Classical spins with compass and single-ion terms on the square bilayer, with J₁, K₁, J₁′, K₁′ and A

The infinite square bilayer consists of the integer points (x, y, z) with z = 0 or 1, with metric R² = x² + y² + z². Each site has a classical unit vector S in three dimensions, and each pair of class 1 has the energy J₁ S·S′ + K₁(n·S)(n·S′) and each pair of class 1′ has the energy J₁′ S·S′ + K₁′(n·S)(n·S′). For the separation (x, y, z) from S to S′, n is the shortest integer vector along it. Each site adds A S_z².

class | R² | example | pairs per site
1 | 1 | (0,0,0) to (1,0,0), Δz = 0 | 2
1′ | 1 | (0,0,0) to (0,0,1), Δz = ±1 | 1/2

Bound the ground-state energy per site, E₀, for (J₁, K₁, J₁′, K₁′, A) = (−1, 5, 2, 2, 3), (3, −6, −2, 1, 3), (−4, 1, 3, 2, 2) and (3, 2, 3, −2, 1).

Lower bounds given as decimals are rounded down. Gaps come from the printed bounds.

The Luttinger–Tisza method relaxes |S| = 1 on every site to ⟨|S|²⟩ = 1 on average. The energy is then a quadratic form in Fourier modes, so E₀ ≥ min λ(k), where λ is the lowest eigenvalue of Λ = ½ Σ M e^(ik·r), summed over the separations r from one sublattice to another, with M the matrix of a bond S·MS′ (and twice the single-ion matrix at r = 0). Here k·r = ux + vy, and the sublattices are those of (0,0,0) and (0,0,1). The nonzero upper entries are
Λ(1x,1x) = Λ(2x,2x) = J₁(cos u + cos v) + K₁ cos u
Λ(1x,2x) = Λ(1y,2y) = (1/2)J₁′
Λ(1y,1y) = Λ(2y,2y) = J₁(cos u + cos v) + K₁ cos v
Λ(1z,1z) = Λ(2z,2z) = J₁(cos u + cos v) + A
Λ(1z,2z) = (1/2)J₁′ + (1/2)K₁′

Symmetric points of the zone, with some exact eigenvalues, are:
k₁ = (0°, 0°): (4J₁ + 2K₁ − J₁′)/2 (×2), (4J₁ − J₁′ − K₁′ + 2A)/2, (4J₁ + 2K₁ + J₁′)/2 (×2), (4J₁ + J₁′ + K₁′ + 2A)/2
k₂ = (180°, 0°): (−2K₁ − J₁′)/2, (J₁′ − 2K₁)/2, (2K₁ − J₁′)/2, (2A − J₁′ − K₁′)/2, (2K₁ + J₁′)/2, (J₁′ + K₁′ + 2A)/2
k₃ = (180°, 180°): (−4J₁ − 2K₁ − J₁′)/2 (×2), (J₁′ − 4J₁ − 2K₁)/2 (×2), (2A − 4J₁ − J₁′ − K₁′)/2, (J₁′ + K₁′ + 2A − 4J₁)/2

For (−1, 5, 2, 2, 3), the largest singular value of M is 4 in class 1 and 4 in class 1′, and the single-ion term is at least 0, so term by term E₀ ≥ −2·4 − (1/2)·4 = −10.
In floating point, λ = −1, −6, −4 at the symmetric points. The least found is −6, at k₂. A grid of N steps along each reciprocal period misses at most B(2π/N)²/8, where B sums bounds on Λ's second derivatives in those phases. With B = 8, the grids N = 8, 64, 8192 (refined only where needed, in interval arithmetic) each have the least λ = −6, and so prove E₀ ≥ −6.62, −6.0097, −6.0001.
Collinear spins with periods (1,0,0), (0,2,0), pointing along [0,−1,0] at (0,0,0), (0,1,1); [0,1,0] at (0,1,0), (0,0,1), have energies per site, coupling by coupling, of (0, −5, −1, 0, 0) and E = −6. So −6.0001 ≤ E₀ ≤ −6. Relative to the size of the upper bound, the gaps were 67% (terms) and 0.0017% (Luttinger–Tisza, all from the grid and rounding).

For (3, −6, −2, 1, 3), the largest singular value of M is 3 in class 1 and 2 in class 1′, and the single-ion term is at least 0, so term by term E₀ ≥ −2·3 − (1/2)·2 = −7.
Here λ = −1, −7, −7/2 at the symmetric points. The least found is −7, at k₂.
Collinear spins with periods (1,0,0), (0,2,0), pointing along [1,0,0] at (0,0,0), (0,0,1); [−1,0,0] at (0,1,0), (0,1,1), have energies (0, −6, −1, 0, 0) and E = −7. So E₀ = −7.

For (−4, 1, 3, 2, 2), the largest singular value of M is 4 in class 1 and 5 in class 1′, and the single-ion term is at least 0, so term by term E₀ ≥ −2·4 − (1/2)·5 = −21/2.
Here λ = −17/2, −5/2, 11/2 at the symmetric points. The least found is −17/2, at k₁. With B = 8, the grids N = 8, 64, 8192 each have the least λ = −17/2, and so prove E₀ ≥ −9.12, −8.5097, −8.5001.
Collinear spins with periods (1,0,0), (0,1,0), pointing along [0,0,−1] at (0,0,0); [0,0,1] at (0,0,1), have energies (−8, 0, −3/2, −1, 2) and E = −17/2. So −8.5001 ≤ E₀ ≤ −17/2. The gaps were 24% (terms) and 0.0012% (Luttinger–Tisza, all from the grid and rounding).

For (3, 2, 3, −2, 1), the largest singular value of M is 5 in class 1 and 3 in class 1′, and the single-ion term is at least 0, so term by term E₀ ≥ −2·5 − (1/2)·3 = −23/2.
Here λ = 13/2, −7/2, −19/2 at the symmetric points. The least found is −19/2, at k₃. With B = 10, the grids N = 8, 64, 8192 each have the least λ = −19/2, and so prove E₀ ≥ −10.28, −9.513, −9.5001.
Collinear spins with periods (1,1,0), (1,−1,0), pointing along [1,0,0] at (0,0,0), (1,0,1); [−1,0,0] at (1,0,0), (0,0,1), have energies (−6, −2, −3/2, 0, 0) and E = −19/2. So −9.5001 ≤ E₀ ≤ −19/2. The gaps were 21% (terms) and 0.0011% (Luttinger–Tisza, all from the grid and rounding).